Sharing the field among bonds: the XYZ model in a field on an infinite sawtooth chain

Each site has a spin ½ with Pauli matrices X, Y, Z, and a string is a product of these. H is the sum of h over all shifts of the site numbers by multiples of 2. Enclose the ground-state energy per cell, e₀, for
  (a) h = −5X₁X₂ − Y₁Y₂ − 5X₁X₃ + Y₁Y₃ − 5X₂X₃ − Y₂Y₃ + Z₂Z₃ − 8Z₁ − 8Z₂
  (b) h = −10X₁X₂ − 2Y₁Y₂ − Z₁Z₂ − 10X₁X₃ − 2Y₁Y₃ − Z₁Z₃ − 19X₂X₃ − 3Y₂Y₃ − Z₂Z₃ − 15Z₁ − 9Z₂
  (c) h = −9X₁X₂ − Y₁Y₂ − 9X₁X₃ − Y₁Y₃ − 8X₂X₃ + Z₂Z₃ − 12Z₁ − 6Z₂
  (d) h = −3X₁X₂ + Z₁Z₂ − 6X₁X₃ + 2Z₁Z₃ − 4X₂X₃ − Y₂Y₃ − 12Z₁ − 4Z₂

Bounds are rounded outwards (lower ones down, upper ones up). Percentages come from the rounded numbers as printed.

(a) Giving each term its own lowest eigenvalue, e₀ ≥ −35. On one bond, ZZ = q = ±1 is conserved, so YY = −qXX and the second Z is q times the first. That leaves two anticommuting strings, so xXX + yYY + zZZ with fields −b and −b′ has the lowest level qz − √((x − qy)² + (b + qb′)²), listed below for q = 1 and then −1. Each site's field may be divided among its bonds so as to raise the total. Split h, up to shifts, into the left sides of
  −5X₁X₂ − Y₁Y₂ − (3/2)Z₁ − 4Z₂ ≥ min(−√(4² + (11/2)²), −√(6² + (5/2)²)) = −√185/2
  −5X₁X₃ + Y₁Y₃ − (3/2)Z₁ − 2Z₃ ≥ min(−√(6² + (7/2)²), −√(4² + (1/2)²)) = −√193/2
  −5X₂X₃ − Y₂Y₃ + Z₂Z₃ − 4Z₂ − 3Z₃ ≥ min(1 − √(4² + 7²), −1 − √(6² + 1²)) = −1 − √37
So e₀ ≥ −1 − √37 − √185/2 − √193/2 ≥ −20.8298.

For an upper bound, take the state (unnormalized, with Z = 1 on ↑), repeated every two sites:
  6|↑↑⟩ − 3|↑↓⟩ − 4|↓↑⟩ + 2|↓↓⟩ on sites 1 and 2, with ⟨X₁⟩ = −12/13, ⟨Y₁⟩ = ⟨Y₂⟩ = ⟨Y₁Y₂⟩ = 0, ⟨Z₁⟩ = 5/13, ⟨X₂⟩ = −4/5, ⟨Z₂⟩ = 3/5, ⟨X₁X₂⟩ = 48/65
A term's mean is the product of its parts' means in the blocks. This gives ⟨h⟩ = −5·(48/65) − 5·(−12/13)·(−12/13) − 5·(−4/5)·(−12/13) + (3/5)·(5/13) − 8·(5/13) − 8·(3/5) ≤ −19.2911.

Hence −20.8298 ≤ e₀ ≤ −19.2911, a gap of 8.0% of the trial energy's depth below the spectrum's mean (at 0). A ring of 12 sites gives −19.387 (uncertified).

(b) Term by term, e₀ ≥ −73. Split h, up to shifts, into the left sides of
  −10X₁X₂ − 2Y₁Y₂ − Z₁Z₂ − 3Z₁ − 3Z₂ ≥ min(−1 − √(8² + 6²), 1 − √(12² + 0²)) = −11
  −10X₁X₃ − 2Y₁Y₃ − Z₁Z₃ − 3Z₁ − 3Z₃ ≥ −11
  −19X₂X₃ − 3Y₂Y₃ − Z₂Z₃ − 6Z₂ − 6Z₃ ≥ min(−1 − √(16² + 12²), 1 − √(22² + 0²)) = −21
So e₀ ≥ −43.

Both values of q tie on every bond, as these fields are tuned to make a product state exact. With ⟨Z⟩ = 1/3 and ⟨X⟩ = 2√2/3 on every site, ⟨h⟩ = −39·(8/9) − 3·(1/9) − 24·(1/3) = −43. The bounds meet, so e₀ = −43.

(c) Term by term, e₀ ≥ −47. Split h, up to shifts, into the left sides of
  −9X₁X₂ − Y₁Y₂ − 3Z₁ − 3Z₂ ≥ min(−√(8² + 6²), −√(10² + 0²)) = −10
  −9X₁X₃ − Y₁Y₃ − 3Z₁ − 3Z₃ ≥ −10
  −8X₂X₃ + Z₂Z₃ − 3Z₂ − 3Z₃ ≥ min(1 − √(8² + 6²), −1 − √(8² + 0²)) = −9
So e₀ ≥ −29.

With ⟨Z⟩ = 1/3 and ⟨X⟩ = 2√2/3 on every site, ⟨h⟩ = −26·(8/9) + 1/9 − 18·(1/3) = −29. The bounds meet, so e₀ = −29.

(d) Term by term, e₀ ≥ −33. Split h, up to shifts, into the left sides of
  −3X₁X₂ + Z₁Z₂ − 2Z₁ − 2Z₂ ≥ min(1 − √(3² + 4²), −1 − √(3² + 0²)) = −4
  −6X₁X₃ + 2Z₁Z₃ − 4Z₁ − 4Z₃ ≥ min(2 − √(6² + 8²), −2 − √(6² + 0²)) = −8
  −4X₂X₃ − Y₂Y₃ − 2Z₂ − 2Z₃ ≥ min(−√(3² + 4²), −√(5² + 0²)) = −5
So e₀ ≥ −17.

With ⟨Z⟩ = 1/2 and ⟨X⟩ = √3/2 on every site, ⟨h⟩ = −13·(3/4) + 3·(1/4) − 16·(1/2) = −17. The bounds meet, so e₀ = −17.